Densest packings on the kagome bilayer that avoid given separations

The infinite kagome bilayer consists of the integer points (x, y, z) with z = 0 or 1, and x and y not both even, with metric R² = x² + xy + y² + z². Each site has an occupation n = 0 or 1. Pairs fall into symmetry classes, and no two particles may form a pair of an excluded class.

class | R² | example | pairs per site
1 | 1 | (1,0,0) to (0,1,0), Δz = 0 | 2
1′ | 1 | (1,0,0) to (1,0,1), Δz = ±1 | 1/2
2 | 2 | (0,1,0) to (1,0,1) | 2
3 | 3 | (−1,0,0) to (0,1,0) | 2
4 | 4 | (−1,0,0) to (0,1,1), Δz = ±1 | 2
4′ | 4 | (0,1,0) to (2,1,0), a site at its midpoint | 2
4″ | 4 | (−1,0,0) to (1,0,0) | 1
5 | 5 | (0,1,0) to (2,1,1) | 2

Bound the greatest density θ of this hard-core gas, over all configurations, when the excluded classes are {1, 1′, 2, 3, 4}, {1, 1′, 2, 3, 4, 4′}, {1, 1′, 2, 3, 4, 4′, 4″} or {1, 1′, 2, 3, 4, 4′, 4″, 5}.

An inequality that holds in every state of a small cluster can be averaged over all the cluster's symmetry images. That makes it a linear constraint on θ = ⟨n⟩ in any configuration, periodic or not. Below, a, b, c, … are the values on a cluster's sites, in order, and brackets give the classes of their pairs.

Excluding {1, 1′, 2, 3, 4}.
On the pair a (1,0,0), b (0,1,0) [excluded], ⟨(1−a)(1−b)⟩ = 1 − 2θ ≥ 0. Hence θ ≤ 1/2.
On the equilateral triangle a (1,0,0), b (0,1,0), c (1,1,0) [all pairs excluded], only one particle fits, so 1 − 3θ ≥ 0. Hence θ ≤ 1/3.
On a (1,0,0), b (0,1,0), c (1,1,0), d (1,0,1), e (0,1,1), f (1,1,1) [all pairs excluded], only one particle fits, so 1 − 6θ ≥ 0. Hence θ ≤ 1/6.
With particles only where 2x + 2y + z ≡ 1 mod 4 (6-site cell), θ = 1/6 is attained.

Excluding {1, 1′, 2, 3, 4, 4′}. The bound θ ≤ 1/6 still holds.
With particles only where y + 2z ≡ 0 mod 4 (12-site cell), θ = 1/6 is attained.

Excluding {1, 1′, 2, 3, 4, 4′, 4″}.
On a (0,−1,0), b (1,−1,0), c (2,−1,0), d (−1,0,0), e (1,0,0), f (−1,1,0), g (0,1,0), k (1,1,0), l (0,−1,1), m (1,−1,1), o (2,−1,1), p (−1,0,1), r (1,0,1), s (−1,1,1), t (0,1,1), u (1,1,1), add these lines, whose means follow the arrows:
  2(a + f + l + s) − 3(c + k + o + u) − 4(b + d + e + g + m + p + r + t) → −36θ
  3(bu + ct + go + km) − 3(ao + cl + fu + ks) → 0, in a further class 5, with R² = 5
  4(dr + ep) − 2(at + bs + fm + gl) → 0, in a further class 5′, with R² = 5
  3(cd + dk + op + pu) − 3(ak + cf + lu + os) → 0, in a further class 6, with R² = 7
  3(cp + do + du + kp) − 3(au + cs + fo + kl) → 0, in a further class 7, with R² = 8
Over 47 allowed states the least sum is −4, so 1 − 9θ ≥ 0. Hence θ ≤ 1/9.
With particles only where 2x + y − 2z ≡ 0 mod 6 (18-site cell), θ = 1/9 is attained.

Excluding {1, 1′, 2, 3, 4, 4′, 4″, 5}.
On a (1,−1,0), b (2,−1,0), c (1,0,0), d (3,0,0), e (0,1,0), f (1,1,0), g (2,1,0), k (3,1,0), l (−1,2,0), m (1,2,0), o (0,3,0), p (1,−1,1), r (2,−1,1), s (1,0,1), t (3,0,1), u (0,1,1), v (1,1,1), w (2,1,1), β (3,1,1), γ (−1,2,1), ζ (1,2,1), η (0,3,1), add:
  −(a + k + l + o + p + β + γ + η) − 4(e + m + u + ζ) − 5(c + f + g + s + v + w) → −54θ
  ag + al + ck + co + gl + ko + pw + pγ + sβ + sη + wγ + βη − 3(ad + bk + pt + rβ) → 0, in class 6
  aw + aγ + cβ + cη + gp + gγ + ks + kη + lp + lw + os + oβ − 3(at + bβ + dp + kr) → 0, in class 7
Over 195 allowed states the least sum is −5, so 5 − 54θ ≥ 0. Hence θ ≤ 5/54.
With particles only at (1,−3,0), (0,1,0), (3,1,0), (3,4,0), (−1,5,0), (3,−2,1), (−1,−1,1), (1,3,1), (0,7,1), (3,7,1), with periods (6,0,0), (−6,12,0) (108-site cell), θ = 5/54 is attained.

excluded classes | sites in the largest cluster that the bound uses | upper bound | packing's density | gap relative to that density
{1, 1′, 2, 3, 4} | 6 | 1/6 | 1/6 | 0
{1, 1′, 2, 3, 4, 4′} | 6 | 1/6 | 1/6 | 0
{1, 1′, 2, 3, 4, 4′, 4″} | 16 | 1/9 | 1/9 | 0
{1, 1′, 2, 3, 4, 4′, 4″, 5} | 22 | 5/54 | 5/54 | 0